Lower bounds from spin-reflection positivity for a C₁₁H₁₁ radical with one square in the Pariser–Parr–Pople model

The molecule is C₁₁H₁₁, with the SMILES [CH2]C1=CC(C=C(C=C)C=C)=C1. Its 11 carbons, numbered in that order, have one π orbital each, and the 11 bonds are 1–2–…–8, 9–10, 2–11, 4–11 and 6–9. The Hamiltonian is H = −t Σ hᵢⱼ + U Σ nᵢ↑nᵢ↓ + Σ Vᵢⱼ(nᵢ − 1)(nⱼ − 1), where hᵢⱼ = Σσ (c†ᵢσ cⱼσ + h.c.) hops along a bond. Here t = 2.4 eV and U = 11.13 eV. The geometry is idealized as flat, with bonds of 1.4 Å, regular rings, radial bonds from the rings and 120° angles in the chains; 11–4–5–6, 4–5–6–7, 9–6–7–8 and 5–6–9–10 are trans. The last sum has each pair of atoms once. At r Å apart, Vᵢⱼ is the Mataga–Nishimoto form U/(1 + Ur/14.4) rounded to 0.01 eV, which at the shortest distances gives 5.35 eV at 1.40 Å, 4.40 eV at 1.98 Å and 3.87 eV at 2.425 Å.

E(M) is the lowest energy of this finite lattice model with 11 π electrons and Sᶻ = M, that is, with total spin at least M. We certify these energies and the spin gap.

Bounds are rounded outwards (lower ones down, upper ones up), unless marked ≈. Differences and percentages come from the printed numbers.

Atoms 1, 3, 5, 7, 9 and 11 form one sublattice, against five in the other, and we start from half the difference, M = 1/2. Exchange particles and holes for the down spins, with a sign on one sublattice. A state becomes a 462×462 matrix W, indexed by the occupations a of six up electrons and b of six down holes. H acts as L(W) = TW + WT + D∘W, where T is the spinless hopping, ∘ multiplies entries, and D(a, b) = ½Σᵢⱼ Vᵢⱼ(aᵢ − bᵢ)(aⱼ − bⱼ) with Vᵢᵢ = 11.13 eV. Moving one electron from atom 1 to 2 costs D = 11.13 − 5.35 = 5.78 eV. The matrix V has no eigenvalue below 4.57 eV, so the cross term −a·Vb is minus a Gram matrix.

Replacing a Hermitian W by |W| can't raise that term and changes no other, so some lowest state has W₀ ⪰ 0 (Lieb). If W ≻ 0 and L(W) ⪰ eW, then E(1/2) tr(W₀W) = tr(W₀L(W)) ≥ e tr(W₀W). This matrix form of Barta's bound needs only 462×462 factorizations for 213,444 amplitudes. The Hückel levels are ±5.521, ±4.555, ±2.400 (twice), ±0.777 and 0 eV. W = 1 has L(W) = 2T, so the lowest six give e ≈ 2×(−15.653) = −31.306 eV. The best determinant found gives −16.88022 eV and a converged Lanczos vector −18.89563 eV. Errors below are measured from the latter, as shares of the correlation energy between the two, 2.01541 eV.

The matrix exp(−βT) is a projected spin-density-wave state, and multiplying its entries by exp(−gD), a Jastrow factor, keeps it positive (β and g are in 1/eV). With tr W² = 1 and δ = 10⁻⁷ added to the diagonal, the largest e and the Rayleigh quotient bracket E(1/2) (a dash is below −100):

β | g = 0 | g = 0.02 | g = 0.05 | g = 0.07 | g = 0.1
0.15 | [−22.7, −14.0] | [−23.3, −13.2] | [−24.2, −11.9] | [−24.7, −11.0] | [−25.5, −9.6]
0.3 | [−70, −17.1] | [−27.5, −17.2] | [−20.9, −16.7] | [−21.5, −16.0] | [−22.5, −14.9]
0.4 | [–, −17.2] | [−57, −17.6] | [−20.4, −17.7] | [−20.4, −17.4] | [−21.4, −16.5]
0.7 | [–, −16.3] | [–, −17.3] | [−38, −18.27] | [−24.8, −18.48] | [−21.5, −18.23]
1.5 | [–, −15.3] | [–, −16.6] | [−65, −17.8] | [−47, −18.34] | [−37, −18.46]
3 | [–, −15.1] | [–, −16.3] | [−91, −17.6] | [−89, −18.17] | [−94, −18.35]

The best lower bound here, at β = 0.4 and g = 0.07, errs by 75%, and the best upper bound, at β = 0.7 and g = 0.07, by 21%. Lanczos vectors grown from W = 1 needn't be positive, so δ is tuned for their lower bounds.

steps | least eigenvalue of W | δ | E(1/2) ≥ | error | E(1/2) ≤ | error
4 | −0.03 | 0.1 | −24.02 | 254% | −15.879 | 150%
8 | −0.007 | 0.1 | −21.52 | 130% | −18.402 | 24%
12 | −0.008 | 0.1 | −24.67 | 287% | −18.790 | 5.2%
16 | −0.007 | 0.1 | −25.80 | 343% | −18.869 | 1.3%
24 | −5×10⁻⁴ | 0.003 | −22.10 | 159% | −18.8944 | 0.061%
32 | −6×10⁻⁵ | 3×10⁻⁴ | −20.23 | 66% | −18.89560 | 0.0015%

After 110 Lanczos steps, W's eigenvalues begin 0.810, 0.303, 0.223, 0.210 and 0.202, and one of the 462 is below 10⁻⁷. With δ = 10⁻⁹ it proves −18.89565 ≤ E(1/2) ≤ −18.89563 eV, in 3.7 s. Other sectors go the same way.

M | size of W | free electrons | E(M) ≥ | E(M) ≤ | E(M) − E(M − 1)
1/2 | 462 | −31.306 | −18.8957 | −18.8956 | –
3/2 | 330 | −29.752 | −17.9829 | −17.9828 | [0.9127, 0.9129]
5/2 | 165 | −24.952 | −15.1977 | −15.1976 | [2.7851, 2.7853]
7/2 | 55 | −20.152 | −12.2541 | −12.2540 | [2.9435, 2.9437]
9/2 | 11 | −11.042 | −6.6693 | −6.6692 | [5.5847, 5.5849]
11/2 | 1 | 0.000 | 0.0000 | 0.0000 | [6.6692, 6.6693]

So the ground state is a doublet, and the lowest state of higher spin is 0.9127 to 0.9129 eV above it, against 1.554 eV for free electrons.